A particle in a polyomino of 16 squares

· A · · ·
B C D E F
G H I J ·
K L M N ·
O P · · ·

A to P are unit squares. Bound the lowest eigenvalue λ of the continuum −∇² in the lettered region, with ψ = 0 on its walls. Then bound the probabilities of some well-occupied squares.

Bounds, including those on probabilities, are rounded outwards (lower ones down, upper ones up). Gaps and the probabilities' ranges come from the printed bounds.

Enlarging the region lowers λ, so the enclosing 5×5 box gives λ ≥ π²(1/25 + 1/25) ≥ 0.7895. Rounding it into a disc of the same area 16 also lowers it (Faber–Krahn), so λ ≥ 2.4048²π/16 ≥ 1.135. Along a wall-to-wall chord of length ℓ, the kinetic energy is at least π²/ℓ² per unit probability. Summed over the axis-parallel chords through a point, 1/ℓ² is 1/25 + 1/25 = 2/25 in C; 1/25 + 1/16 = 41/400 in B, H and L; 1/16 + 1/16 = 1/8 in G and K; 1/25 + 1/9 = 34/225 in D and E; 1/16 + 1/9 = 25/144 in I, J, M and N; 1/25 + 1/4 = 29/100 in P; and no less in A, F and O. So λ ≥ 2π²/25 ≥ 0.7895.

The inscribed 4×3 rectangle BCDEGHIJKLMN gives λ ≤ 25π²/144 ≤ 1.714. A better trial state mixes the normalized ground states of two rectangles, each extended by zero: u₁ on BCDEGHIJKLMN (4×3, level 1.714) and u₂ on BCGHKLOP (2×4, level 3.085). Where they overlap, (∫uᵢuⱼ, ∫∇uᵢ·∇uⱼ) is (0.534, 0.660) for u₁u₂. These are rounded to the safe side, and ψ = 5u₁ + u₂ has ∫ψ² ≥ 31.34 and ∫|∇ψ|² ≤ 52.535, so λ ≤ 1.677.

Hersch's method gives each shared edge its own number p, and adds p∫ψ² over that edge to the energy on one side and −p∫ψ² on the other, which changes nothing in total. Each square then separates into intervals with these Robin coefficients at their ends (∞ at walls), and λ is at least the lowest square's level. The table gives each interval's two coefficients and its ground state, with rounded constants and coordinates measured within the square, and adds up the exact levels, each rounded down.

square | x ends: ground state | y ends: ground state | level ≥
A | (∞, ∞): sin(πx) | (−2.91, ∞): sinh(2.89(1−y)) | 9.869 − 8.365 = 1.504
B | (∞, −0.97): sin(0.299x) | (−0.49, ∞): sin(1.18(1−y)) | 0.089 + 1.382 = 1.471
C | (0.97, 0.27): cos(1.02x − 0.76) | (−0.54, 2.91): sin(0.663(1−y) + 0.22) | 1.039 + 0.440 = 1.479
D | (−0.27, 0.76): sin(0.494(1−x) + 0.58) | (−0.55, ∞): sin(1.11(1−y)) | 0.244 + 1.234 = 1.478
E | (−0.76, 2.91): sinh(0.190(1−x) + 0.065) | (−0.44, ∞): sin(1.23(1−y)) | −0.036 + 1.503 = 1.467
F | (−2.91, ∞): sinh(2.89(1−x)) | (∞, ∞): sin(πy) | −8.365 + 9.869 = 1.504
G | (∞, −0.71): sin(0.906x) | (0.22, 0.49): cos(0.810y − 0.27) | 0.821 + 0.655 = 1.476
H | (0.71, 0.09): cos(0.822x − 0.71) | (0.32, 0.54): cos(0.890y − 0.35) | 0.675 + 0.792 = 1.467
I | (−0.09, 0.83): cos(0.728x + 0.12) | (0.47, 0.55): cos(0.968y − 0.45) | 0.529 + 0.937 = 1.466
J | (−0.83, ∞): sin(0.702(1−x)) | (0.63, 0.44): cos(0.987y − 0.57) | 0.492 + 0.974 = 1.466
K | (∞, −0.61): sin(1.04x) | (0.89, −0.22): cos(0.621y − 0.96) | 1.082 + 0.385 = 1.467
L | (0.61, 0.43): cos(0.975x − 0.56) | (1.6, −0.32): sin(0.730y + 0.43) | 0.950 + 0.532 = 1.482
M | (−0.43, 0.85): sin(0.219(1−x) + 0.25) | (∞, −0.47): sin(1.20y) | 0.047 + 1.431 = 1.478
N | (−0.85, ∞): sin(0.661(1−x)) | (∞, −0.63): sin(1.02y) | 0.436 + 1.031 = 1.467
O | (∞, −0.58): sin(1.08x) | (∞, −0.89): sin(0.568y) | 1.159 + 0.322 = 1.481
P | (0.58, ∞): sin(1.87(1−x)) | (∞, −1.6): sinh(1.43y) | 3.501 − 2.031 = 1.470

Hence λ ≥ 1.466, set by I and J. Subdividing tightens this. Each row below uses the optimal p on its grid for the lower bound, and Rayleigh–Ritz with piecewise biquadratic functions for the upper one. Graded parts grow as 1:3:5:… from both ends.

parts per side | numbers p | functions | lower | upper | gap/upper | time
1 | 22 | 45 | 1.473 | 1.544 | 4.6% | 6 ms
2 equal | 108 | 217 | 1.496 | 1.536 | 2.6% | 20 ms
4 equal | 472 | 945 | 1.513 | 1.533 | 1.3% | 40 ms
8 equal | 1968 | 3937 | 1.5225 | 1.5308 | 0.54% | 0.1 s
8 graded | 1968 | 3937 | 1.5259 | 1.5301 | 0.27% | 0.2 s
16 graded | 8032 | 16065 | 1.5287 | 1.5300 | 0.085% | 1.1 s

The certificate's 1.466 closes 84% of the gap between Faber–Krahn's 1.135 and the upper bound 1.5300.

Add a potential ±v where the ground state has probability P. As a trial state it gives λ(±v) ≤ λ ± vP, so with λ ≤ 1.5300, Hersch's lower bounds on λ(+v) and λ(−v) confine P.

place | v | λ(+v) ≥ | λ(−v) ≥ | proved range of P | best trial state
H | 0.2 | 1.5751 | 1.4789 | 22.5% to 25.6% | 24.1%
I | 0.2 | 1.5680 | 1.4856 | 19.0% to 22.2% | 20.6%
L | 0.2 | 1.5517 | 1.5025 | 10.8% to 13.8% | 12.3%
C | 0.5 | 1.5678 | 1.4817 | 7.5% to 9.7% | 8.6%